A wire network of five cells at flux 3/8 per square

1 · ·
2 3 4
5 5 ·

Equal digits mark the unit squares of one cell, and thin wires follow the cells' outlines. With f = 3/8 flux quanta per square, bound the lowest eigenvalue λ of (−i d/ds − a)², where a is the vector potential along a wire and junctions are Kirchhoff. In a superconductor, λ sets the Little–Parks shift of Tc.

Bounds are rounded outwards (lower ones down, upper ones up). Percentages come from the printed bounds.

From the picture's lower left corner, the junctions are at A(0, 2), B(1, 2), C(2, 2), D(0, 1), E(1, 1), F(2, 1). A ring of length P whose flux is δ from an integer costs at least (2πδ/P)². Share out each wire's kinetic energy among rings:

cells enclosed | wires | P | flux | level | share | share×level ≥
1 | AB AB′ | 4 | 3/8 | 9π²/256 | 3/10 | 0.104
2 | AB AD BE DE | 4 | 3/8 | 9π²/256 | 1/5 | 0.069
3 | BC BE CF EF | 4 | 3/8 | 9π²/256 | 1/5 | 0.069
4 | CF CF′ | 4 | 3/8 | 9π²/256 | 3/10 | 0.104
5 | DE DF EF | 6 | 3/4 | π²/144 | 3/10 | 0.020
1, 2, 5 | AB′ AD BE DF EF | 10 | 3/2 | π²/100 | 1/10 | 0.009
2, 3, 5 | AB AD BC CF DF | 8 | 3/2 | π²/64 | 1/2 | 0.077
3, 4, 5 | BC BE CF′ DE DF | 10 | 3/2 | π²/100 | 1/10 | 0.009
1, 2, 3, 4 | AB′ AD BC CF′ DE EF | 10 | 3/2 | π²/100 | 1/5 | 0.019

No wire's shares may exceed 1 in all, and each wire collects share×level from every ring through it. The phase θ is for later.

wire | cells beside it | ℓ | θ = 2πf∫x dy | share used | cost per probability
AB | 1, 2 | 1 | 0 | 1 | 0.104 + 0.069 + 0.077 = 0.250
AB′ | 1 | 3 | −3π/4 | 3/5 | 0.104 + 0.009 + 0.019 = 0.132
AD | 2 | 1 | 0 | 1 | 0.069 + 0.009 + 0.077 + 0.019 = 0.174
BC | 3 | 1 | 0 | 1 | 0.069 + 0.077 + 0.009 + 0.019 = 0.174
BE | 2, 3 | 1 | −3π/4 | 3/5 | 0.069 + 0.069 + 0.009 + 0.009 = 0.156
CF | 3, 4 | 1 | −3π/2 | 1 | 0.069 + 0.104 + 0.077 = 0.250
CF′ | 4 | 3 | −9π/4 | 3/5 | 0.104 + 0.009 + 0.019 = 0.132
DE | 2, 5 | 1 | 0 | 4/5 | 0.069 + 0.020 + 0.009 + 0.019 = 0.117
DF | 5 | 4 | 3π/2 | 1 | 0.020 + 0.009 + 0.077 + 0.009 = 0.115
EF | 3, 5 | 1 | 0 | 4/5 | 0.069 + 0.020 + 0.009 + 0.019 = 0.117

The cheapest wire bounds the whole, so λ ≥ 0.115, set by DF. From above, London's trial state has constant modulus. If its phase winds (0, 0, 1, 0, 1) times around the cells, its loop currents 2πj obey Kirchhoff's equations, with lengths as resistances and winding − flux as the source:

4j₁ − j₂ = −3/8
−j₁ + 4j₂ − j₃ − j₅ = −3/8
−j₂ + 4j₃ − j₄ − j₅ = 1 − 3/8
−j₃ + 4j₄ = −3/8
−j₂ − j₃ + 6j₅ = 1 − 3/4

Thus j ≈ (−0.1125, −0.0751, 0.1354, −0.0599, 0.0517), and Σj×(right side) ≈ 0.1904. Times 4π², over the total length 17, this gives λ ≤ 0.4422. The windings (0, 0, 0, 1, 1) give the next-lowest value, 0.5233.

Solving on each wire gives an exact count. The levels below k² number Σ⌊kℓ/π⌋ plus the negative pivots of the Hermitian matrix with diagonal Σ cot kℓ and off-diagonals −Σexp(iθ)/sin kℓ.

Here every kℓ is below π, so only the pivots count.

k | pivots, A to F | count
0.5105 | 3.61, 4.76, 2.73, 1.70, 2.71, 3.5×10⁻⁵ | 0
0.5106 | 3.61, 4.76, 2.73, 1.70, 2.71, −0.0036 | 1

The count gives 0.26061 ≤ λ ≤ 0.26072. The rings reach 44% of that upper bound, and London's exceeds it by 70%.

The three methods at this and other fields:

flux f | rings' bound, best shares | λ | London's bound | windings
1/20 | 0.0115 | 0.0187 to 0.0188 | 0.0189 | (0, 0, 0, 0, 0)
1/10 | 0.0461 | 0.0736 to 0.0737 | 0.0753 | (0, 0, 0, 0, 0)
1/5 | 0.104 | 0.199 to 0.200 | 0.230 | (0, 0, 0, 0, 1)
3/10 | 0.140 | 0.271 to 0.272 | 0.350 | (0, 0, 0, 0, 1)
3/8 | 0.122 | 0.26061 to 0.26072 | 0.443 | (0, 0, 1, 0, 1)
2/5 | 0.0854 | 0.251 to 0.252 | 0.448 | (0, 0, 1, 0, 1)
1/2 | 0.154 | 0.231 to 0.232 | 0.428 | (0, 1, 0, 1, 1)